E⊗e Jahn–Teller model with spin–orbit splitting: which of two sectors lies lower

A doublet (σz = ±1, σ₊ = σ₋† = |↑⟩⟨↓|) couples to the two circular components a and b of an untruncated vibration. In units of a's quantum,
H = a†a + b†b + 2.5σz + (aσ₊ + a†σ₋) + (b†σ₊ + bσ₋).
E₁ is the lowest energy among the states that H connects to |0,0,↓⟩ (no quanta in a, none in b), and E₂ the same for |0,0,↑⟩. Enclose E₂ − E₁.

Bounds are rounded outwards (lower ones down, upper ones up), and pivots are rounded down. Gaps come from the printed numbers.

First sector. aσ₊ annihilates |0,0,↓⟩, and b†σ₊ and a†σ₋ alternately generate |0,0,↓⟩, |0,1,↑⟩, |1,1,↓⟩, |1,2,↑⟩, |2,2,↓⟩, …. In this chain d(n) = ⟨n|H|n⟩ and β(n) = ⟨n−1|H|n⟩², counting sites from 0.
|j,j,↓⟩: d(2j) = j + j − 2.5 = 2j − 2.5, β(2j) = j.
|j,j+1,↑⟩: d(2j+1) = j + (j+1) + 2.5 = 2j + 3.5, β(2j+1) = j+1.
Thus d = −2.5, 3.5, −0.5, 5.5, 1.5, 7.5, 3.5, 9.5, … and β = 0, 1, 1, 2, 2, 3, 3, 4, ….

Second sector. bσ₋ annihilates |0,0,↑⟩, and a†σ₋ and b†σ₊ alternately generate |0,0,↑⟩, |1,0,↓⟩, |1,1,↑⟩, |2,1,↓⟩, |2,2,↑⟩, ….
|j,j,↑⟩: d(2j) = j + j + 2.5 = 2j + 2.5, β(2j) = j.
|j+1,j,↓⟩: d(2j+1) = (j+1) + j − 2.5 = 2j − 1.5, β(2j+1) = j+1.
Thus d = 2.5, −1.5, 4.5, 0.5, 6.5, 2.5, 8.5, 4.5, … and β = 0, 1, 1, 2, 2, 3, 3, 4, ….

In the first sector, ψ = (50, −9, 5, −1) has Σψ² = 2607 and Σdψ² = −6250 + 283.5 − 12.5 + 5.5 = −5973.5, and the links subtract 2(450√1 + 45√1 + 5√2) ≥ 1004.1, so ⟨H⟩ ≤ (−5973.5 − 1004.1)/2607 ≤ −2.676. For any weight q > 0, a link can lower the energy by at most qψ(n)² + (β/q)ψ(n−1)², by a completed square. So H ≥ diag R, with R(n) = d(n) − q(n) − β(n+1)/q(n+1) and q(0) = 0. In the second sector, q(2j) = 1.6j and q(2j+1) = 0.8(j+1) give
R(2j) = 2j + 2.5 − 1.6j − 1.25 = 0.4j + 1.25,
R(2j+1) = 2j − 1.5 − 0.8(j+1) − 0.625 = 1.2j − 2.925.
Beyond site 3, R(n) ≥ R(5) = −0.525 ≥ x = −1.916, so there the pivots of H − x, eliminated inwards by p(n) = d(n) − x − β(n+1)/p(n+1), are at least q(n). From q(4) = 3.2, rounding down:
p(3): 2.416 − 2/3.2 → 1.791
p(2): 6.416 − 2/1.791 → 5.299
p(1): 0.416 − 1/5.299 → 0.227
p(0): 4.416 − 1/0.227 → 0.01
All are positive, so E₂ ≥ −1.916 > −2.676 ≥ E₁.

Conversely, for E₂, ψ = (11, −50, 9, −5) has Σψ² = 2727 and Σdψ² = 302.5 − 3750 + 364.5 + 12.5 = −3070.5, and the links subtract 2(550√1 + 450√1 + 45√2) ≥ 2127.2, so ⟨H⟩ ≤ (−3070.5 − 2127.2)/2727 ≤ −1.906. For E₁, q(2j) = 1.25j and q(2j+1) = 1.25(j+1) give
R(2j) = 2j − 2.5 − 1.25j − 0.8 = 0.75j − 3.3,
R(2j+1) = 2j + 3.5 − 1.25(j+1) − 0.8 = 0.75j + 1.45.
Beyond site 3, R(n) ≥ R(4) = −1.8 ≥ x = −2.678, and from q(4) = 2.5:
p(3): 8.178 − 2/2.5 → 7.378
p(2): 2.178 − 2/7.378 → 1.906
p(1): 6.178 − 1/1.906 → 5.653
p(0): 0.178 − 1/5.653 → 0.001
Hence 0.76 ≤ E₂ − E₁ ≤ −1.906 + 2.678 = 0.772.

With more digits, and the two gaps' sum relative to the splitting of about 0.768:
last site kept | E₁ | E₂ | both gaps/splitting | decided | time
1 | [−2.686, −2.662] | [−2.34, −1.73] | 0.83 | yes | 6 ms
2 | [−2.6832, −2.6749] | [−1.920, −1.884] | 0.058 | yes | 6 ms
3 | [−2.67693, −2.67670] | [−1.9153, −1.9063] | 0.012 | yes | 7 ms
4 | [−2.676861, −2.676828] | [−1.90958, −1.90902] | 7.7e-4 | yes | 9 ms
5 | [−2.67683988, −2.67683893] | [−1.909349, −1.909298] | 6.8e-5 | yes | 8 ms
So 0.767489 ≤ E₂ − E₁ ≤ 0.767542 from the last row, against 1 without the coupling. The last row's upper states have ⟨a†a⟩ ≈ 0.00855, ⟨b†b⟩ ≈ 0.0389 and ⟨σz⟩ ≈ −0.939, against ⟨a†a⟩ ≈ 0.967, ⟨b†b⟩ ≈ 0.0444 and ⟨σz⟩ ≈ −0.845 (uncertified).

With the couplings scaled by λ:
λ | E₂ − E₁
0.25 | [0.984, 0.985]
0.5 | [0.938, 0.939]
0.75 | [0.865, 0.866]
1 | [0.767, 0.768]
1.25 | [0.650, 0.651]
1.5 | [0.521, 0.522]
2 | [0.261, 0.262]